A two-dimensional donor in a disc with a magnetic field: local-energy bounds

In effective atomic units, H = ½(−i∇ + A)² − 2/r acts in the 2D continuum region r < 6, with ψ = 0 at r = 6. The vector potential A_φ = 0.025r describes a uniform field B = 0.05. States go as e^(imφ). Bound E, the lowest level with m = −2, from both sides. Levels are counted within that sector.

Bounds, including intermediate ones, are rounded outwards (lower ones down, upper ones up). Gaps and shortfalls come from the printed numbers.

Here ½(m/r + A_φ)² = 2/r² − 0.05 + 0.0003125r². The terms −0.05 + 0.0003125r² are at least −0.05. Removing the wall at r = 6 lowers every level, to the Coulomb level n = 2 + 1/2 = 5/2, so E ≥ −2²/(2·2.5²) − 0.05 = −0.3700. A share 0.93 of the kinetic energy holds −2/r above its level n = 5/2, −0.32/0.93. The other 0.07 sees the empty cavity, whose lowest level exceeds 0.3663, so E ≥ 0.07·0.3663 − 0.32/0.93 − 0.05 ≥ −0.3685. The tangent 2/r ≤ (15/8)/r² + 8/15 turns the empty cavity's Bessel order 2 into 1/2. That function's first positive zero exceeds 3.141, so E ≥ 3.141²/72 − 8/15 − 0.05 ≥ −0.4464.

Put r = 6x and write the radial function as r² f(x). On 0 < x < 1,
  Hf = [−100x f″ − 500f′ − (2400 + 360x − 81x³)f]/(7200x).
The boundary condition is f(1) = 0. If f > 0 inside, E lies between the extremes of the local energy e = Hf/f (Barta). For e to stay finite, f needs f′(0) = −(24/5)f(0) (the cusp) and f″(1) = −5f′(1).

For f = a₀ + a₁x + a₂x² + a₃x³ that means 24a₀ + 5a₁ = 0, a₀ + a₁ + a₂ + a₃ = 0 and 5a₁ + 12a₂ + 21a₃ = 0, so f = 5 − 24x + 31x² − 12x³ = (1 − x)(5 − 19x + 12x²). It has a zero between 0 and 1/2, since f(1/2) = −3/4, and gives no bound.

Degree 7 allows:
  f = (1 − x)(55 − 209x + 402x² − 483x³ + 366x⁴ − 159x⁵ + 30x⁶) = 55 − 264x + 611x² − 885x³ + 849x⁴ − 525x⁵ + 189x⁶ − 30x⁷,
  f′ = −264 + 1222x − 2655x² + 3396x³ − 2625x⁴ + 1134x⁵ − 210x⁶,
  f″ = 1222 − 5310x + 10188x² − 10500x³ + 5670x⁴ − 1260x⁵,
  7200x·Hf = −119400x + 487140x² − 808305x³ + 622116x⁴ − 130149x⁵ − 105285x⁶ + 72729x⁷ − 31725x⁸ + 15309x⁹ − 2430x¹⁰,
  e = (−39800 + 122580x − 146855x² + 60517x³ + 17134x⁴ − 17961x⁵ + 6282x⁶ − 4293x⁷ + 810x⁸)/(132000 − 501600x + 964800x² − 1159200x³ + 878400x⁴ − 381600x⁵ + 72000x⁶).
Expand both polynomials in x^j(1 − x)^(8 − j):
j | numerator | denominator | ratio
0 | −39800 | 132000 | −0.3015
1 | −195820 | 554400 | −0.3532
2 | −403195 | 1149600 | −0.3507
3 | −475233 | 1488000 | −0.3194
4 | −378806 | 1238400 | −0.3059
5 | −219855 | 672000 | −0.3272
6 | −82672 | 240000 | −0.3445
7 | −15961 | 50400 | −0.3167
8 | −1586 | 4800 | −0.3304
The denominators are positive, so f has no other zero and e is a weighted mean of the ratios. Rows 1 and 0, rounded outwards, prove −0.3533 ≤ E ≤ −0.3015. Subdivision sharpens that to −0.3352 ≤ E ≤ −0.3015, with e least near x = 0.30.

Degree 9 does better:
  f = (1 − x)(280 − 1064x + 2091x² − 2776x³ + 2726x⁴ − 1996x⁵ + 1031x⁶ − 331x⁷ + 49x⁸) = 280 − 1344x + 3155x² − 4867x³ + 5502x⁴ − 4722x⁵ + 3027x⁶ − 1362x⁷ + 380x⁸ − 49x⁹,
  f′ = −1344 + 6310x − 14601x² + 22008x³ − 23610x⁴ + 18162x⁵ − 9534x⁶ + 3040x⁷ − 441x⁸,
  f″ = 6310 − 29202x + 66024x² − 94440x³ + 90810x⁴ − 57204x⁵ + 21280x⁶ − 3528x⁷,
  7200x·Hf = −661200x + 3132540x² − 7038720x³ + 9687456x⁴ − 8554365x⁵ + 4528293x⁶ − 1023258x⁷ − 230862x⁸ + 225987x⁹ − 92682x¹⁰ + 30780x¹¹ − 3969x¹²,
  e = (−220400 + 823780x − 1522460x² + 1706692x³ − 1144763x⁴ + 364668x⁵ + 23582x⁶ − 53372x⁷ + 21957x⁸ − 8937x⁹ + 1323x¹⁰)/(672000 − 2553600x + 5018400x² − 6662400x³ + 6542400x⁴ − 4790400x⁵ + 2474400x⁶ − 794400x⁷ + 117600x⁸).
Expand both polynomials in x^j(1 − x)^(10 − j):
j | numerator | denominator | ratio
0 | −220400 | 672000 | −0.32798
1 | −1380220 | 4166400 | −0.33127
2 | −4026440 | 12276000 | −0.32799
3 | −7264908 | 22195200 | −0.32732
4 | −8913279 | 27038400 | −0.32965
5 | −7665658 | 23174400 | −0.33078
6 | −4650223 | 14128800 | −0.32913
7 | −1981644 | 6031200 | −0.32857
8 | −571700 | 1728000 | −0.33084
9 | −98865 | 300000 | −0.32955
10 | −7930 | 24000 | −0.33042
Rows 1 and 3, rounded outwards, prove −0.33128 ≤ E ≤ −0.32731. Subdivision sharpens that to −0.33042 ≤ E ≤ −0.32797, with e least at x = 1.

The next level in the sector is Δ ≈ 0.504 higher. Polynomials fitted to flatten e about a numerical solution's energy, checked exactly, give:
degree | lower | upper | gap/Δ | seconds
5 | −0.46 | −0.14 | 0.63 | 0.007
7 | −0.337 | −0.321 | 0.032 | 0.009
9 | −0.32938 | −0.32906 | 6.3e-4 | 0.01
11 | −0.3292265 | −0.3292219 | 9.1e-6 | 0.02
14 | −0.3292242203 | −0.3292242158 | 8.9e-9 | 0.03

At E ≈ −0.3292 the eigenfunction's series begins 1 − 4.8x + 11.3x² − 17.5x³ + 20.2x⁴ − 18.7x⁵, and f/280 begins 1 − 4.8x + 11.3x² − 17.4x³ + 19.7x⁴ − 16.9x⁵. The printed f of degree 9 has ⟨r⟩ ≈ 2.986, against 2.987 for the eigenfunction (both uncertified). Its bounds are 0.0049 Δ apart, while its mean energy is only 2.8e-7 Δ above E (from unrounded values). The comparison bounds fall short of the best upper bound by 0.081 Δ (free atom), 0.078 Δ (shared kinetic energy) and 0.23 Δ (inverse-square tangent).

The sector's lowest level of H + g/r is concave in g, with slope ⟨1/r⟩. Local-energy bounds put it above −0.29141 at g = 0.1, above −0.36790 at g = −0.1 and below −0.32922 at g = 0. The two chords give 0.3781 ≤ ⟨1/r⟩ ≤ 0.3868.